Temple and Schur bounds for Fe₄ as a square

All 4 sites are Fe³⁺ (s = 5/2). H = Σ J Sᵢ·Sⱼ over 4 bonds (model values, cm⁻¹):
J = 20 on 1–2, 2–3, 3–4
J = 15 on 1–4
Bound E(S), the lowest energy of total spin S, and find the ground state's spin.

Bounds are rounded outwards (lower ones down, upper ones up), and the squared elements w and the terms of Schur's sum are rounded up. Errors and differences come from the printed numbers.

With S(…) summing spins, H is H₀ = 20 S(1,3)·S(2,4) plus V = −5 S₁·S₄. If S(1,3) and S(2,4) have spins a and b, H₀ has Kambe's levels ε = −10 a(a+1) − 10 b(b+1) + 10 S(S+1). Also −5 S₁·S₄ ≥ −5×(5/2)×(5/2) = −31.25.

By Weyl, a sector's nth level is at least its nth ε − 31.25; ρ is this bound for n = 2. Its first Kambe state has ⟨H⟩ = η ≥ E, where each bond of V adds J × projection factors × the dot product of the groups it joins. V's squared elements w to other states follow from 6j symbols, and only nonzero ones are listed. Temple gives E ≥ η − Σw/(ρ − η) if η < ρ. The Schur complement gives E ≥ L if L < ρ and Σ w/(ε − 31.25 − L) ≤ η − L.

S = 0, 6 multiplets: (a, b) = (5, 5) at ε = −600, (4, 4) at −400, (3, 3) at −240, (2, 2) at −120, …
  η = −600 − 5×(1/2)×(1/2)×(−30) = −562.5, and ρ = −431.25.
  To (4, 4) at −400: w = 5²×275/144 < 47.75
  Temple: E ≥ −562.5 − 47.75/131.25 ≥ −562.864.
  Schur: L = −562.863 works, as 47.75/131.613 ≤ 0.3629 ≤ 0.363.

S = 1, 15 multiplets: (a, b) = (5, 5) at ε = −580, (4, 5) at −480, (5, 4) at −480, (4, 4) at −380, …
  η = −580 − 5×(1/2)×(1/2)×(−29) = −543.75, and ρ = −511.25.
  To (4, 5) at −480: w = 5²×3/8 = 9.375
  To (5, 4) at −480: w = 5²×3/8 = 9.375
  To (4, 4) at −380: w = 5²×11/6 < 45.834
  Temple: E ≥ −543.75 − 64.584/32.5 ≥ −545.738.
  Schur: L = −544.655 works, as 9.375/33.405 + 9.375/33.405 + 45.834/133.405 ≤ 0.28065 + 0.28065 + 0.34358 = 0.90488 ≤ 0.905.

S = 2, 21 multiplets: (a, b) = (5, 5) at ε = −540, (4, 5) at −440, (5, 4) at −440, (3, 5) at −360, …
  η = −540 − 5×(1/2)×(1/2)×(−27) = −506.25, and ρ = −471.25.
  To (4, 5) at −440: w = 5²×13/12 < 27.084
  To (5, 4) at −440: w = 5²×13/12 < 27.084
  To (4, 4) at −340: w = 5²×91/54 < 42.13
  Temple: E ≥ −506.25 − 96.298/35 ≥ −509.002.
  Schur: L = −508.031 works, as 27.084/36.781 + 27.084/36.781 + 42.13/136.781 ≤ 0.73636 + 0.73636 + 0.30802 = 1.78074 ≤ 1.781.

Diagonalization certifies −562.75493 ≤ E(0) ≤ −562.75492. Errors from that upper end, relative to η − E ≈ −562.5 + 562.75492 = 0.25492, with Schur and Ritz keeping the lowest Kambe states exactly:
  Weyl: ≥ −631.25 (26869%)
  Temple: ≥ −562.864 (43%)
  1 state: ≥ −562.863 (42%), ≤ −562.5 (100%)
  2 states: ≥ −562.75503 (0.043%), ≤ −562.75428 (0.25%)
  3 states: ≥ −562.75493 (<0.01%), ≤ −562.75492 (<0.01%)
Second-order perturbation theory, −562.5 − 47.75/200 ≈ −562.739, is too high by 6.2% of η − E.

For other spins Weyl gives E(3) ≥ −511.25 from (5, 5), E(4) ≥ −431.25 from (5, 5), E(5) ≥ −331.25 from (5, 5), and no less for the rest. So S = 0 is lowest, by between −544.655 + 562.75492 = 18.09992 and −543.75 + 562.75493 = 19.00493 cm⁻¹.